Choosing N-representability conditions beyond P, Q and G: 6 electrons in 6 orbitals of [HC≡C···H···SiH₃]⁺ with H1 1.45 Å from C2 and 1.58 Å from Si

The reacting complex [HC≡C···H···SiH₃]⁺, with H1 1.45 Å from C2 and 1.58 Å from Si, in a straight line. Its heavy atoms lie along y. Bond lengths in Å: C2–C3 1.19. We keep 6 electrons in 6 localized RHF/def2-SVP orbitals, and freeze the other 24. Filled in the mean field: 1 = σ(C2–H1–Si), 2 = πx(C2–C3), 3 = πz(C2–C3). Empty: 4 = πx*(C2–C3), 5 = πz*(C2–C3), 6 = σ*(H1–C2).

H = Σ h_pq E_pq + ½ Σ (pq|rs)(E_pq E_rs − δ_qr E_ps), where E_pq = a_p†a_q + b_p†b_q, and a and b annihilate up and down electrons. Our bounds are for this finite model, defined by these rounded integrals, with h_pq = h_qp, (pq|rs) = (qp|rs) = (rs|pq) and all others zero. All energies are in millihartree.
h11 = −2725, h22 = −2630, h33 = −2630, h44 = −2265, h55 = −2265, h66 = −2456, h16 = 266, h24 = −202, h35 = −202
(11|11) = 575, (11|22) = 310, (11|33) = 310, (11|44) = 311, (11|55) = 311, (11|66) = 574, (22|22) = 493, (22|33) = 452, (22|44) = 490, (22|55) = 454, (22|66) = 395, (33|33) = 493, (33|44) = 454, (33|55) = 490, (33|66) = 395, (44|44) = 520, (44|55) = 478, (44|66) = 397, (55|55) = 520, (55|66) = 397, (66|66) = 658
(12|12) = 12, (13|13) = 12, (14|14) = 16, (15|15) = 16, (16|16) = 160, (23|23) = 20, (24|24) = 138, (25|25) = 14, (26|26) = 19, (34|34) = 14, (35|35) = 138, (36|36) = 19, (45|45) = 21, (46|46) = 27, (56|56) = 27
(11|16) = 55, (11|24) = 90, (11|35) = 90, (22|16) = −87, (22|24) = 14, (22|35) = 11, (33|16) = −87, (33|24) = 11, (33|35) = 14, (44|16) = −90, (44|24) = −15, (44|35) = −12, (55|16) = −90, (55|24) = −12, (55|35) = −15, (66|16) = −25, (66|24) = 123, (66|35) = 123
(12|14) = 13, (12|26) = −14, (12|46) = −16, (13|15) = 13, (13|36) = −14, (13|56) = −16, (14|26) = −15, (14|46) = −20, (15|36) = −15, (15|56) = −20, (16|24) = −37, (16|35) = −37, (23|25) = 1, (23|34) = 1, (23|45) = 18, (24|35) = 110, (25|34) = 14, (25|45) = −2, (26|46) = 21, (34|45) = −2, (36|56) = 21

How cheaply can we bound the energy E of the lowest singlet to within 2? The variational 2-RDM (two-electron reduced density matrix) lower bound, or bootstrap, is a semidefinite program. Its unknowns are the one- and two-body moments (expectation values), and it minimizes ⟨H⟩ under conditions that the true state meets. The moments that it finds, the minimizer, need not be those of any state. They can be taken real, and averaged over spin rotations and the changes of orbitals' signs that leave H unchanged. We start with the sum rules ⟨N⟩ = 6, ⟨E_pq N⟩ = 6⟨E_pq⟩ and ⟨S²⟩ = 0, and with ⟨O†O⟩ ≥ 0 for every O that removes two electrons (the P condition), adds two (Q) or moves one (G). At each step we try further conditions, going on to larger ones, up to a limit, if none gains much. We shortlist them by their results, and from that list keep the cheapest that meets the target, or else the cheapest that gains at least half as much as the best.

For orbital 1, say, α1 = a1†a1, β1 = b1†b1, α1′ = 1 − α1, n1 = E11, m1 = 2 − n1, S1 is its spin, and z1, s1 and d1 project on zero, single and double occupation. A configuration lists the number of electrons in each orbital. The upper bound comes from a truncated configuration-interaction (CI) trial state, here CI with a fixed number of electrons in each group of orbitals (2 in {1,6}, 2 in {2,4}, 2 in {3,5}), at −10303.67. Its main configurations, with their weights rounded down, are 222000 91.9%, 211110 2.1%, 202200 1.7%, 220020 1.7%, 022002 1.4%, 112101 0.24%. We build several such states with the help of full CI, which is affordable here, and pick one with a small error. Full CI also guides the search, by showing how much is left to gain. Numbers are computed in floating point unless they are called proved. Proved bounds are rounded outwards. Unproved energies and gains can be off by 1 in their last digit, as we round them so that they add up. Working uses the printed numbers, an expectation value given without working uses the unrounded moments, and a 0 may be a small number rounded.

Step 1. P, Q and G give −10311.27, which leaves a gap of 7.60. We show a few of the moments, rounded, in units of 10⁻⁴. We mostly pick ones that differ a lot from the trial state's, or that a test below depends on.
moment | meaning | trial state | minimizer
n6 | electrons in σ*(H1–C2) | 371 | 426
z1 | σ(C2–H1–Si) empty | 157 | 184
m1m2 | holes in σ(C2–H1–Si) times holes in πx(C2–C3) | 51 | 192
m1m3 | holes in σ(C2–H1–Si) times holes in πz(C2–C3) | 51 | 192
m1n6 | holes in σ(C2–H1–Si) times electrons in σ*(H1–C2) | 684 | 809
E61² | a pair from σ(C2–H1–Si) to σ*(H1–C2) | −2472 | −2650
E42E53 | electrons from πx(C2–C3) to πx*(C2–C3) and from πz(C2–C3) to πz*(C2–C3) | −2769 | −3135
Against the trial state, the minimizer changes the terms of H that move no electrons by +10.4. Among the others, it saves most on moving two electrons from πx(C2–C3) and πz(C2–C3) to πx*(C2–C3) and πz*(C2–C3) (−7.7), then a pair from σ(C2–H1–Si) to σ*(H1–C2) (−2.8).
With K = n4 + n5 + n6 electrons excited, ⟨K(K − 1)⟩/⟨K⟩ would be 1 for double excitations alone. It is 1.14 in the trial state and 1.40 in the minimizer, whose excitations come in larger bunches.

Erdahl's T1 condition is ⟨O†O + OO†⟩ ≥ 0 for any sum O of products of three annihilators. The three-body terms cancel. T2 is like T1, but for products of a creator followed by two annihilators. The negative eigenvalues of the whole T1 matrix, over spin orbitals, add up to −1016 in those units, with most weight on products of the orbitals 146 (13%), 156 (13%), 234 (7%) and 235 (7%). Those of T2 add up to −4891, led by 6†16 (4%), 2†16 (4%), 3†16 (4%) and 1†16 (3%).

To find the numbered tests, we scan thousands of simple inequalities at the minimizer, and pick a few that it breaks, favouring short ones with a large estimated gain. For contrast, we sometimes add one that it meets.

(1) X = n6 − m1, the electrons in σ(C2–H1–Si) and σ*(H1–C2) less 2, takes integer values, so X² ≥ X.
⟨X⟩ = ⟨n6 − m1⟩ = 426 − 410 = 16
⟨X²⟩ = ⟨m1 + n6 + 2 z1 + 2 d6 − 2 m1n6⟩ = 410 + 426 + 2(184) + 2(208) − 2(809) = 2
⟨½X(X − 1)⟩ = ½(2) − ½(16) = −7, which is impossible. The trial state gives 0.

(2) Let T = S1 + S3 + S6, the spin of σ(C2–H1–Si), πz(C2–C3) and σ*(H1–C2), and X = s3 − s1 − s6. If just 3 is singly occupied, X = 1 and a spin is left over, so T² ≥ ¾. Otherwise X ≤ 0. So T² ≥ ¾X.
⟨T² − ¾X⟩ = ⟨(3/2) s1 + (3/2) s6 + 2 S1·S3 + 2 S1·S6 + 2 S3·S6⟩ = (3/2)(42) + (3/2)(9) + 2(−27) + 2(−7) + 2(9) = 26.5, so it holds. The trial state gives 125.

(3) X = α1′ + β1′ − α6 takes integer values, so X(X − 1) ≥ 0.
⟨½X(X − 1)⟩ = ⟨α6 + α1′β1′ − α1′α6 − β1′α6⟩ = 213 + 184 − 205 − 200 = −8, which is impossible. The trial state gives 0.

Braces limit O to some orbitals. Three sets in braces give the orbitals for each of O's three factors. Doublet or quartet limits O to that spin. We can ask that a few orbitals have a positive reduced density matrix, with only the electron numbers and spins that the other orbitals can complete. Its higher moments are new unknowns, shared with any other condition on those orbitals.
A condition's cost is its number of Lagrange multipliers: one for an equation or inequality, and r(r + 1)/2 for each spin block with r rows, which makes 2034 for P, Q and G. Its least eigenvalue is that of its matrix at the current minimizer, in the moments' units, with a row for each distinct product of operators. Its gain is the rise in the bound when we add it and solve again. A density matrix has a row for each allowed state. Higher moments are chosen to make the least eigenvalue as large as possible, even where kept conditions share them.
To search for good orbitals for a type of condition, we estimate the gains of many choices, solve with up to three of the most promising, and list the best. Other candidates may just take the orbitals of a numbered test. In all we solve with 17 conditions, and list 8.
condition | cost | least eigenvalue | gain
(2) alone | 1 | – | 0.00
(1) for every choice of orbitals | 15 | – | 0.11
density matrix of {1,6} | 15 | −1.9 | 0.18
quartet T1 on {1,2,3,5,6} | 55 | −4.0 | 0.02
quartet T2 on {5,6}†{1,5,6}{3,5,6} | 78 | −32 | 0.54
T2 on {2,3,4,5}†{1,6}{1,6} | 146 | −30 | 1.28
doublet T2 on {2,3,4,5,6}†{6}{1,2,6} | 325 | −28 | 1.07
T1 on {1}{1,4,5,6}{2,3,4,5,6} | 396 | −27 | 2.08
We keep T2 on {2,3,4,5}†{1,6}{1,6}, and the gap falls to 6.32.

Step 2.
moment | meaning | trial state | minimizer
z1 | σ(C2–H1–Si) empty | 157 | 168
m2n6 | holes in πx(C2–C3) times electrons in σ*(H1–C2) | 51 | 241
m3n6 | holes in πz(C2–C3) times electrons in σ*(H1–C2) | 51 | 241
S1·S4 | spin correlation of σ(C2–H1–Si) and πx*(C2–C3) | 1 | 16
E42E53 | electrons from πx(C2–C3) to πx*(C2–C3) and from πz(C2–C3) to πz*(C2–C3) | −2769 | −3111
⟨K(K − 1)⟩/⟨K⟩ is 1.44, against 1.14 in the trial state.

The negative eigenvalues of T1 add up to −714, led by 146 (6%), 156 (6%), 126 (6%) and 136 (6%). Those of T2 add up to −3923, led by 6†16 (3%), 1†16 (3%), 4†24 (3%) and 5†35 (3%).

(4) The spin of πx*(C2–C3) can couple to σ(C2–H1–Si) only while that holds one electron, and S1·S4 is −¾ in a singlet and ¼ in a triplet. So S1·S4 ≤ ¼ s1.
⟨¼ s1 − S1·S4⟩ = ¼(39) − 16 = −6.25, which is impossible. The trial state gives 13.7. Mixing in 6.25/19.95 ≈ 31% of the trial state would repair it, so alone it can close at most that much of the gap.

(5) The spin of σ(C2–H1–Si) can't pair fully with πx(C2–C3) and πz(C2–C3) at once. They have spin j ≤ 1, and its product with a spin ½ is at least −(j + 1)/2. So S1·(S2 + S3) ≥ −s1.
⟨s1 + S1·S2 + S1·S3⟩ = 39 + (−27) + (−27) = −15, which is impossible. The trial state gives 19.2. So alone it can close at most 15/34.2 ≈ 44% of the gap.

We solve with 28 conditions, and list 12. From a long list like this one we also drop some at random, but never the best of all.
condition | cost | least eigenvalue | gain
(5) alone | 1 | – | 0.18
(4) alone | 1 | – | 0.04
quartet T2 on {1,3,6}†{1,6}{5,6} | 45 | −10 | 0.13
(5) for every choice of orbitals | 60 | – | 0.19
T2 on {1,2,6}†{1}{4,6} | 99 | −10 | 0.13
T1 on {1,3}{5,6}{3,5,6} | 115 | −26 | 0.51
quartet T1 | 210 | 0 | 0.00
density matrices of all pairs | 225 | −2.9 | 0.11
doublet T2 on {1,6}†{2,3}{2,3,4,5} | 300 | −13 | 0.57
T1 on {1}{1,4,5,6}{2,3,4,5,6} | 396 | −19 | 0.84
T1 on {1,2,4,5,6} | 875 | −29 | 1.15
doublet T2 on {1,2,6}†{1,2,4}{2,4,6} | 903 | −33 | 0.68
We keep T1 on {1}{1,4,5,6}{2,3,4,5,6}, and the gap falls to 5.48.

Step 3.
moment | meaning | trial state | minimizer
m2 | holes in πx(C2–C3) | 642 | 726
m2n6 | holes in πx(C2–C3) times electrons in σ*(H1–C2) | 51 | 179
m3n6 | holes in πz(C2–C3) times electrons in σ*(H1–C2) | 51 | 179
E42² | a pair from πx(C2–C3) to πx*(C2–C3) | −2720 | −2807
E42E53 | electrons from πx(C2–C3) to πx*(C2–C3) and from πz(C2–C3) to πz*(C2–C3) | −2769 | −3097
⟨K(K − 1)⟩/⟨K⟩ is 1.31, against 1.14 in the trial state.

The negative eigenvalues of T1 add up to −531, led by 146 (9%), 156 (9%), 246 (5%) and 356 (5%). Those of T2 add up to −2568, led by 6†16 (4%), 4†24 (3%), 5†35 (3%) and 1†16 (3%).

(6) This tests the amplitude for moving two electrons from σ(C2–H1–Si) and πx*(C2–C3) to πx(C2–C3) and σ*(H1–C2) with the T1 operators u = a2a4b6, v = a3a5b6, w = a1a4b4 and x = a1a5b5, writing (u,v) for ⟨u†v + vu†⟩.
(u,u) = ⟨α2α4β6 + α2′α4′β6′⟩ = ⟨α2′ − α2′α4 − α2′β6 + α4β6⟩ = 363 − 337 − 47 + 44 = 23
(v,v) = ⟨α3α5β6 + α3′α5′β6′⟩ = ⟨α3′ − α3′α5 − α3′β6 + α5β6⟩ = 363 − 337 − 47 + 44 = 23
(w,w) = ⟨α1α4β4 + α1′α4′β4′⟩ = ⟨α1′ − α1′α4 − α1′β4 + α4β4⟩ = 194 − 30 − 35 + 212 = 341
(x,x) = ⟨α1α5β5 + α1′α5′β5′⟩ = ⟨α1′ − α1′α5 − α1′β5 + α5β5⟩ = 194 − 30 − 35 + 212 = 341
(u,v) = ⟨a3†a5†a4a2⟩ = −10
(u,w) = ⟨a2†b6†b4a1⟩ = 99
(u,x) = 0
(v,w) = 0
(v,x) = ⟨a3†b6†b5a1⟩ = 99
(w,x) = ⟨a5†b5†b4a4⟩ = 35
For O = 5u + 5v − w − x, (O,O) = 25(23) + 25(23) + 341 + 341 + 50(−10) − 10(99) − 10(0) − 10(0) − 10(99) + 2(35) = −578, which is impossible. The trial state gives 359.

We solve with 14 conditions, and list 7.
condition | cost | least eigenvalue | gain
quartet T1 | 210 | 0 | 0.00
T1 on {4,5}{1,2,3}{4,5,6} | 345 | −25 | 1.03
T2 on {1,5,6}†{3,5}{1,3,5,6} | 786 | −21 | 0.36
quartet T2 on {1,4,5,6}†{2,4,5,6}{3,4,5,6} | 820 | −9.2 | 0.95
T1 on {1,2,4,5,6} | 875 | −19 | 0.66
doublet T2 on {1,3,6}†{1,3,6}{3,5,6} | 903 | −25 | 0.38
T1 on {2,3,6}{4,5,6}{1,2,3,6} | 981 | −30 | 1.65
We keep T1 on {4,5}{1,2,3}{4,5,6}, and the gap falls to 4.45.

Step 4.
moment | meaning | trial state | minimizer
m2n6 | holes in πx(C2–C3) times electrons in σ*(H1–C2) | 51 | 179
m3n6 | holes in πz(C2–C3) times electrons in σ*(H1–C2) | 51 | 179
S2·S3 | spin correlation of πx(C2–C3) and πz(C2–C3) | −77 | −115
E62² | a pair from πx(C2–C3) to σ*(H1–C2) | 0 | −545
E42E53 | electrons from πx(C2–C3) to πx*(C2–C3) and from πz(C2–C3) to πz*(C2–C3) | −2769 | −3083
Against the trial state, the minimizer changes the terms of H that move no electrons by +6.6. Among the others, it saves most on moving two electrons from πx(C2–C3) and πz(C2–C3) to πx*(C2–C3) and πz*(C2–C3) (−6.5).

The negative eigenvalues of T1 add up to −316, led by 224 (11%), 335 (11%), 124 (6%) and 135 (6%). Those of T2 add up to −1960, led by 1†16 (5%), 4†24 (4%), 5†35 (4%) and 2†35 (3%).

T2′ extends T2 by letting each of its two squares add its own single annihilators, on any of the same orbitals, to O.
We solve with 23 conditions, and list 10.
condition | cost | least eigenvalue | gain
T2 on {4,5}†{2,3}{4,5} | 172 | −13 | 0.17
quartet T1 | 210 | 5.2 | 0.00
density matrices of all pairs | 225 | −1.3 | 0.01
quartet T2 on {1,4,5,6}†{2,4,5,6}{3,4,5,6} | 820 | −8.6 | 0.59
T1 on {1,2,3,5,6} | 875 | −21 | 0.28
doublet T2 on {3,4,5}†{2,3,5}{2,4,5} | 903 | −17 | 0.22
T1 on {2,3,6}{4,5,6}{1,2,3,6} | 981 | −20 | 0.67
T2′ on {1,4,5}†{2,3}{1,4,5} | 1252 | −14 | 0.22
T2 on {1,2,3,4,5}†{1,6}{1,4,5,6} | 2155 | −19 | 0.58
all of T1 | 2695 | −28 | 0.99
We keep quartet T2 on {1,4,5,6}†{2,4,5,6}{3,4,5,6}, and the gap falls to 3.86.

Step 5.
moment | meaning | trial state | minimizer
m2 | holes in πx(C2–C3) | 642 | 703
m3 | holes in πz(C2–C3) | 642 | 703
S2·S3 | spin correlation of πx(C2–C3) and πz(C2–C3) | −77 | −101
E62² | a pair from πx(C2–C3) to σ*(H1–C2) | 0 | −531
E42E53 | electrons from πx(C2–C3) to πx*(C2–C3) and from πz(C2–C3) to πz*(C2–C3) | −2769 | −3099

The negative eigenvalues of T1 add up to −147, led by 146 (11%), 156 (11%), 224 (9%) and 335 (9%). Those of T2 add up to −765, led by 1†16 (5%), 6†16 (5%), 4†24 (4%) and 5†35 (4%).

We solve with 18 conditions, and list 12.
condition | cost | least eigenvalue | gain
density matrices of all pairs | 225 | 0.29 | 0.00
T2 on {1,2,4}†{1,2,6}{1,2,6} | 423 | −4.0 | 0.08
doublet T2 on {1,3,5,6}†{1,3,6}{3,5,6} | 1596 | −12 | 0.14
density matrices of {1,2,4,6} and {1,3,5,6} | 1720 | −0.47 | 0.82
quartet T2 on {1,2,3,4,5,6}†{1,3,4,6}{2,3,4,6} | 1830 | −7.0 | 0.19
all of T1 | 2695 | −14 | 0.57
T2′ on {1,3,5,6} | 2928 | −16 | 0.18
quartet T2 | 4095 | −12 | 0.47
T2 on {1,2,3,5,6}†{1,5,6}{3,4,5,6} | 6085 | −12 | 0.21
T2′ on {1,2,3,4,6}†{1,3,4,6}{1,3,4,5,6} | 10053 | −15 | 0.90
T2 on {1,2,3,4,5,6}†{4,5,6}{1,2,3,6} | 11802 | −11 | 0.50
all of T2′ | 30201 | −34 | 2.10
We keep all of T2′, and the gap falls to 1.76.

These five additions cost 31908, and meet the target. Leaving out each addition in turn would lose 0.00, 0.00, 0.00, 0.00 and 2.10. So quartet T2 on {1,4,5,6}†{2,4,5,6}{3,4,5,6}, the costliest that the target can spare, could now be dropped, which would save 820 and leave a gap of 1.76. For comparison, P, Q and G would leave 3.46 with all of T1 at a cost of 2695.

For the conditions that we kept, the Lagrange multipliers write H as a constant plus terms with nonnegative expectation values (a sum-of-squares certificate, too long to print). Rounding them and the trial state, checking in exact arithmetic and rounding the result outwards proves −10305.44 ≤ E ≤ −10303.67.
Evaluating the certificate in the trial state shows where the remaining gap is, rounded so as to add up: 0.10 in P, 0.04 in Q, 0.42 in G and 1.20 in all of T2′. The other conditions have under 0.01 each. Full CI gives −10304.68, so 1.01 of the gap is the trial state's own error.